12 + 2 unequal charges on the sphere S² with the Riesz repulsion 1/r²

14 classical particles lie on the unit sphere in ℝ³: 12 of kind A with charge q = 1 and 2 of kind B with charge q = 3. A pair at chord distance r has the energy qq′ times 1/r². Enclose the lowest total energy E₀.

Bounds are rounded outwards (lower ones down, upper ones up) after allowing for numerical error, which can move even a round value. Gaps come from the printed bounds.

With t = x·y = 1 − r²/2, two unit charges have f(t) = 1/(2 − 2t). The zonal polynomials of S² are P₁ = t, P₂ = (3t² − 1)/2, P₃ = (5t³ − 3t)/2, P₄ = (35t⁴ − 30t² + 3)/8, … By the addition theorem, Σ_ij z_i z_j P_k(t_ij) ≥ 0 for any weights z.

First take z = q. Then any h = Σ c_k P_k ≤ f with c₁, c₂, … ≥ 0 gives E₀ ≥ [324c₀ − 30h(1)]/2, as Σq = 18 and Σq² = 30. That is the Delsarte–Yudin problem for M = 54/5 ≈ 10.8 equal particles. If their low multipoles vanished, a particle's partners would have Σ t^j = M⟨t^j⟩ − 1, with the uniform average ⟨t^j⟩, that is −1, 2.6, −1, 1.16, −1, … The best h of degree m touches f at the nodes t of their Gauss or Radau rule, with weights w, and proves 15 Σ w f. The table uses the unrounded t and w.
m | t (w) | f(t) | lower bound
1 | −0.102 (9.8) | 0.4537 | 66.6
2 | −1 (2.35), 2/11 (7.45) | 0.2500, 0.6111 | 77.0
3 | −0.654 (4.46), 0.360 (5.34) | 0.3023, 0.7810 | 82.74
4 | −1 (0.77), −1/2 (4.27), 2/5 (4.76) | 0.2500, 0.3333, 0.8333 | 83.74

A single h touches f at the same t for all pairs, whatever their charges. Instead give pairs of the kinds a and b their own h_ab = c_ab + Σ G_k[a, b] P_k ≤ f. If the matrices G_k are positive semidefinite, each multipole term T_k = ½ Σ_ij q_i q_j G_k[a_i, a_j] P_k(t_ij) is nonnegative, and E is a constant plus Σ_pairs qq′(f − h_ab) + Σ T_k. A certificate of degree 4, checked in interval arithmetic, is
h_AA = 0.8084 + 1.067 P₁ + 0.811 P₂ + 0.465 P₃ + 0.162 P₄
h_AB = 0.7283 + 0.821 P₁ + 0.503 P₂ + 0.21 P₃ + 0.047 P₄
h_BB = 0.6503 + 0.632 P₁ + 0.312 P₂ + 0.095 P₃ + 0.014 P₄
The G_k pass an exact positivity test, with determinants 0.00030, 2.3×10⁻⁵, 7.5×10⁻⁵, 5.9×10⁻⁵. The constant is qq′c_ab for each pair, less ½q² Σ_k G_k[a, a] for each particle:
E₀ ≥ 66 × 0.8084 + 72 × 0.7283 + 9 × 0.6503 − 6 × 2.505 − 9 × 1.053 = 87.1377.

Semidefinite programs give the best certificates. The middle columns are the dual optimum's nearest shell with at least 0.05 partners, as t (partners), and are uncertified.
degree | A around A | A around B | B around B | lower bound | seconds
1 | −0.027 (11) | −0.145 (12) | −0.277 (1) | 67.0 | 0.1
2 | 0.285 (7.78) | 0.116 (10.75) | −1 (1) | 78.09 | 0.1
4 | 0.574 (4.42) | 0.293 (7.41) | −0.869 (0.97) | 87.178 | 0.2
5 | 0.591 (3.98) | 0.351 (6.5) | −0.739 (1) | 87.954 | 0.3
6 | 0.585 (4.01) | 0.379 (6) | −1 (1) | 88.064 | 0.4
10 | 0.585 (4) | 0.379 (6) | −1 (1) | 88.068 | 0.7
18 | 0.585 (4) | 0.379 (6) | −1 (1) | 88.069 | 1.1

The best of 800 numerical descents (point group D6d) has its nearest pairs in these ranges (up to four in a row).
pairs | t (partners) | energy of all such pairs
A around A | 0.6 to 0.57 (4), −0.15 (2), −0.28 (2), −0.71 (1) | 43.720
A around B | 0.38 (6), −0.38 (6) | 42.107
B around B | −1 (1) | 2.250
So 88.069 ≤ E₀ ≤ 88.077. Relative to the upper bound, the gap is 4.9% with a single h of degree 4, and with matrices 24% at degree 1, 11% at 2, 1.0% at 4, 0.14% at 5, 0.015% at 6, 0.010% at 10 and 0.0091% at 18.